Three lower bounds compared for a quartic-plus-sextic potential on the line

(a) A particle on the line has H = −d²/dx² + V with V = x⁶/4 + x⁴/2 (ħ²/2m = 1). E₀ is its lowest energy among odd states. Bound E₀ by a solvable potential, by a factorization and by Temple's inequality.
(b) As in (a), with V = x⁶ + x⁴/2.

Bounds are rounded outwards (lower ones down, upper ones up), and energy variances are rounded up. Gaps, percentages and ratios of misses come from the rounded numbers as printed.

(a) Writing ψ = xf(|x|) makes f a radial function in 3 dimensions, with ∇²f = f″ + 2f′/x and weight x². Below, x stands for |x|.

The harmonic potential V₀ = 9x²/4 has levels eₙ = (3/2)(4n + 3). Since
  V − V₀ + 25/16 = x⁶/4 + x⁴/2 − 9x²/4 + 25/16 = (1/4)x²(x² − 1)² + (x² − 5/4)² ≥ 0
min–max gives E₀ ≥ 9/2 − 25/16 = 47/16.

For real W(x), integrating ‖f′ + Wf‖² by parts gives H = A†A + U, with A = d/dx + W and U = V + div W − W², where div W = W′ + 2W/x (it is enough to treat f that vanish near x = 0). As A†A ≥ 0, E₀ ≥ inf U, and a number lies under U if the difference can be written with no negative term. With W = bx³ + ax, U = (1/4 − b²)x⁶ + (1/2 − 2ab)x⁴ + (5b − a²)x² + 3a, and inf U is largest near a = 1.22 and b = 0.352. For W = 7x³/20 + 49x/40,
  div W = 7x²/4 + 147/40 and W² = 49x⁶/400 + 343x⁴/400 + 2401x²/1600
  U = 51x⁶/400 − 143x⁴/400 + 399x²/1600 + 147/40
  U − 11/3 = (x² − 17/12)²(51x²/400 + 3/800) + 79x²/19200 + 31/38400 ≥ 0
so E₀ ≥ 11/3 > 3.666.

Let E₁ be the next level in this sector. The harmonic potential V₀ = 4x² has levels eₙ = 2(4n + 3). Since
  V − V₀ + 25/6 = x⁶/4 + x⁴/2 − 4x² + 25/6 = (1/4)x²(x² − 2)² + (3/2)(x² − 5/3)² ≥ 0
min–max gives E₁ ≥ 14 − 25/6 = 59/6. If E₁ ≥ ρ, then (H − E₀)(H − ρ) ≥ 0, so a state of mean energy η < ρ and variance σ² gives Temple's bounds η − σ²/(ρ − η) ≤ E₀ ≤ η.

For f = φ = e^(−x²), (H − 6)f = (x⁶/4 + x⁴/2 − 4x²)φ. Averaging over the normalized φ², ⟨xⁿ⁺²⟩/⟨xⁿ⟩ = (n + 3)/4, so ⟨x²⟩ = 3/4, ⟨x⁴⟩ = 15/16, ⟨x⁶⟩ = 105/64, ⟨x⁸⟩ = 945/256, ⟨x¹⁰⟩ = 10395/1024 and ⟨x¹²⟩ = 135135/4096. Then
  (f, (H − 6)f) = ⟨x⁶/4 + x⁴/2 − 4x²⟩ = 105/256 + 15/32 − 3 = −543/256
  ‖(H − 6)f‖² = ⟨x¹²/16 + x¹⁰/4 − 7x⁸/4 − 4x⁶ + 16x⁴⟩ = 135135/65536 + 10395/4096 − 6615/1024 − 105/16 + 15 = 431055/65536
so η = 6 − 543/256 = 993/256 and σ² = 431055/65536 − (543/256)² < 2.08. Thus E₀ ≥ 993/256 − 2.08/(59/6 − 993/256) > 3.529.

So 3.666 ≤ E₀ ≤ 3.879, a gap of 5.7% of the height above the bottom of the well. Numerically (uncertified) E₀ ≈ 3.7354. On the same scale the lower bounds 2.937, 3.666 and 3.529 miss it by 21%, 1.9% and 5.5%, and the upper by 3.8%. Here the factorization comes 0.2064/0.0694 ≈ 3.0 times closer than Temple's inequality.

(b) The harmonic potential V₀ = 4x² has levels eₙ = 2(4n + 3). Since
  V − V₀ + 5/2 = x⁶ + x⁴/2 − 4x² + 5/2 = (x² − 1)²(x² + 5/2) ≥ 0
min–max gives E₀ ≥ 6 − 5/2 = 7/2.

With W = bx³ + ax, U = (1 − b²)x⁶ + (1/2 − 2ab)x⁴ + (5b − a²)x² + 3a, and inf U is largest near a = 1.52 and b = 0.620. For W = 3x³/5 + 38x/25,
  div W = 3x² + 114/25 and W² = 9x⁶/25 + 228x⁴/125 + 1444x²/625
  U = 16x⁶/25 − 331x⁴/250 + 431x²/625 + 114/25
  U − 114/25 = 16x⁶/25 − 331x⁴/250 + 431x²/625 = (16/25)x²(x² − 331/320)² + 31x²/6400 ≥ 0
so E₀ ≥ 114/25 = 4.56.

The harmonic potential V₀ = 9x² has levels eₙ = 3(4n + 3). Since
  V − V₀ + 73/8 = x⁶ + x⁴/2 − 9x² + 73/8 = (x² − 3/2)²(x² + 19/8) + (9/8)(x² − 11/6)² ≥ 0
min–max gives E₁ ≥ 21 − 73/8 = 95/8.

For f = φ = e^(−5x²/4), (H − 15/2)f = (x⁶ + x⁴/2 − 25x²/4)φ. Averaging over the normalized φ², ⟨xⁿ⁺²⟩/⟨xⁿ⟩ = (n + 3)/5, so ⟨x²⟩ = 3/5, ⟨x⁴⟩ = 3/5, ⟨x⁶⟩ = 21/25, ⟨x⁸⟩ = 189/125, ⟨x¹⁰⟩ = 2079/625 and ⟨x¹²⟩ = 27027/3125. Then
  (f, (H − 15/2)f) = ⟨x⁶ + x⁴/2 − 25x²/4⟩ = 21/25 + 3/10 − 15/4 = −261/100
  ‖(H − 15/2)f‖² = ⟨x¹² + x¹⁰ − 49x⁸/4 − 25x⁶/4 + 625x⁴/16⟩ = 27027/3125 + 2079/625 − 9261/500 − 21/4 + 375/16 = 582027/50000
so η = 15/2 − 261/100 = 489/100 and σ² = 582027/50000 − (261/100)² < 4.83. Thus E₀ ≥ 489/100 − 4.83/(95/8 − 489/100) > 4.19.

So 4.56 ≤ E₀ ≤ 4.89, a gap of 7.0% of the height above the bottom of the well. Numerically (uncertified) E₀ ≈ 4.705. On the same scale the lower bounds 3.50, 4.56 and 4.19 miss it by 26%, 3.1% and 11%, and the upper by 3.9%. Here the factorization comes 0.515/0.145 ≈ 3.6 times closer than Temple's inequality.